Free energy of a lattice gas with plaquette interactions

Each site of the infinite square lattice is empty (0) or occupied (1). Every 2×2 block has Boltzmann weight 1 with no particle, just a diagonal pair or four particles; 2 with one particle; and is otherwise forbidden. Bound κ = lim Z^(1/N), where Z sums these weights on a rectangle of N sites with free boundaries. The free energy per site is −kT ln κ.

Bounds are rounded outwards (lower ones down, upper ones up), and the gaps between them come from the printed numbers.

Let λₙ and μₙ be the growth factors of Z per row on an open strip and on a cylinder, with rows of n sites. Building Z column by column instead uses a matrix S that is symmetric, because the weights are mirror symmetric. Rayleigh's principle for S, with half of a strip as trial vector, gives κ^(n−m) ≥ λₙ/λₘ for odd m < n, and tr Sⁿ gives κⁿ ≤ μₙ for even n (Calkin–Wilf).

Each growth factor is the top eigenvalue of a transfer matrix T. Rows equivalent under spatial symmetry form one class. Entry (i, j) sums the weights of all rows of class j that can follow one of class i. Rows that are forbidden, or that nothing can follow, are left out.

Strip of 1, on 0, 1: T = [1 1; 1 1], so λ₁ = 2.
Strip of 2, on 00, 01, 11: T = [1 4 0; 2 1 0; 0 0 1] has the characteristic factor x² − 2x − 7, so λ₂ = 1 + 2√2 ≈ 3.8284.
Cylinder of 2, joined both ways round, on 00, 01, 11: T = [1 8 0; 4 1 0; 0 0 1] has the characteristic factor x² − 2x − 31, so μ₂ = 1 + 4√2 ≈ 6.6569.
Strip of 3, on 000, 001, 010, 101, 111: T = [1 4 4 4 0; 2 4 2 0 0; 4 4 0 1 0; 4 0 1 0 0; 0 0 0 0 1] has the characteristic factor x⁴ − 5x³ − 45x² + 45x + 196, so λ₃ ≈ 9.1311.
Cylinder of 3, on 000, 001, 111: T = [1 12 0; 4 8 0; 0 0 1] has the characteristic factor x² − 9x − 40, so μ₃ = (9 + √241)/2 ≈ 12.262.
Strip of 4, on 0000, 0001, 0010, 0101, 1001, 1111: T = [1 4 8 16 4 0; 2 4 10 4 0 0; 4 10 4 2 4 0; 8 4 2 1 0 0; 4 0 8 0 0 0; 0 0 0 0 0 1] has the characteristic factor x⁵ − 10x⁴ − 303x³ + 572x² + 11932x − 21952, so λ₄ ≈ 21.685.
Cylinder of 4, on 0000, 0001, 0101, 1111: T = [1 16 32 0; 4 24 4 0; 16 8 1 0; 0 0 0 1] has the characteristic factor x³ − 26x² − 559x + 10312, so μ₄ ≈ 33.498.
Strip of 5, on 00000, 00001, 00010, 00100, 00101, 01001, 01010, 10001, 10101, 11111: T = [1 4 8 4 16 16 16 4 16 0; 2 4 10 8 16 4 8 0 0 0; 4 10 16 4 10 8 0 4 4 0; 4 16 8 0 0 16 4 16 0 0; 8 16 10 0 0 4 2 0 0 0; 8 4 8 8 4 4 0 0 0 0; 16 16 0 4 4 0 0 4 1 0; 4 0 8 16 0 0 4 0 0 0; 16 0 8 0 0 0 1 0 0 0; 0 0 0 0 0 0 0 0 0 1], so λ₅ ≈ 51.624.
Strip of 6, on 000000, 000001, 000010, 000100, 000101, 001001, 001010, 010001, 010010, 010101, 100001, 100101, 111111: T = [1 4 8 8 16 16 32 16 16 64 4 32 0; 2 4 10 16 16 16 40 4 8 16 0 0 0; 4 10 16 20 34 16 16 8 0 8 4 20 0; 4 16 20 4 8 8 4 40 16 8 16 16 0; 8 16 34 8 16 0 2 4 8 4 0 0 0; 8 16 16 8 0 16 8 16 8 0 0 0 0; 16 40 16 4 2 8 4 8 0 2 16 4 0; 8 4 8 40 4 16 8 4 0 4 0 0 0; 16 16 0 32 16 16 0 0 0 0 4 8 0; 32 16 8 8 4 0 2 4 0 1 0 0 0; 4 0 8 32 0 0 32 0 4 0 0 0 0; 16 0 20 16 0 0 4 0 4 0 0 0 0; 0 0 0 0 0 0 0 0 0 0 0 0 1], so λ₆ ≈ 122.73.
Cylinder of 6, on 000000, 000001, 000101, 001001, 010101, 111111: T = [1 24 96 48 128 0; 4 56 100 32 16 0; 16 100 24 16 4 0; 16 64 32 32 0 0; 64 48 12 0 1 0; 0 0 0 0 0 1] has the characteristic factor x⁵ − 114x⁴ − 19839x³ + 1049920x² + 52936880x − 1054881280, so μ₆ ≈ 183.32.
Cylinder of 8, on 00000000, 00000001, 00000101, 00001001, 00010001, 00010101, 00100101, 01010101, 11111111: T = [1 32 128 128 64 512 512 512 0; 4 88 228 192 96 416 272 64 0; 16 228 392 160 32 100 96 16 0; 16 192 160 176 128 128 160 0 0; 16 192 64 256 288 64 128 16 0; 64 416 100 128 32 40 16 4 0; 64 272 96 160 64 16 48 0 0; 256 256 64 0 32 16 0 1 0; 0 0 0 0 0 0 0 0 1], so μ₈ ≈ 1028.0.

Each eigenvalue lies between a Rayleigh quotient and the largest ratio (Tv)ᵢ/vᵢ of a positive vector (Collatz–Wielandt), and what follows uses those enclosures unrounded, or the exact values. The table skips some odd n, takes the best m, and gives the least gap so far in ln κ over the estimated entropy, Δ ≈ 0.35 per site.
n | m | κ ≥ | κ ≤ | gap/Δ | time
2 | 1 | 1.9142 | 2.5801 | 85% | <0.01 s
3 | 1 | 2.1367 | – | 54% | <0.01 s
4 | 3 | 2.3749 | 2.4058 | 3.7% | <0.01 s
5 | 3 | 2.3777 | – | 3.4% | <0.01 s
6 | 3 | 2.3776 | 2.3835 | 0.70% | <0.01 s
8 | 5 | 2.3782 | 2.3796 | 0.17% | <0.01 s
10 | 7 | 2.37848 | 2.37880 | 0.038% | <0.01 s
12 | 9 | 2.378544 | 2.378627 | 0.010% | 0.02 s
14 | 11 | 2.378563 | 2.378587 | 0.0029% | 0.08 s
15 | 13 | 2.3785702 | – | 0.0020% | 0.06 s
16 | 13 | 2.3785699 | 2.3785761 | 0.00071% | 0.5 s

Parity matters here: λ₃/λ₂ = 2.3851 exceeds κ and μ₃^(1/3) = 2.306 is below κ. The trial vector may also weight the states 0, 1 along each side of the strip: (2, 1) lifts √(λ₃/λ₁) from 2.1367 to 2.3186, and (6, 5) lifts √(λ₅/λ₃) from 2.377755 to 2.378557.

Altogether 2.3785702 ≤ κ ≤ 2.3785761, so 0.8664995 ≤ ln κ ≤ 0.8665021. With all weights raised to the powers 1 ∓ 0.005, μ₁₆ gives κ ≤ 2.3724904 and κ ≤ 2.3846835. As ln κ is convex in that power, chords to κ ≥ 2.3785702 bound its slope, the mean log weight per site: 0.5118 ≤ ⟨ln w⟩ ≤ 0.5134. So the entropy has 0.3530 ≤ ln κ − ⟨ln w⟩ ≤ 0.3548.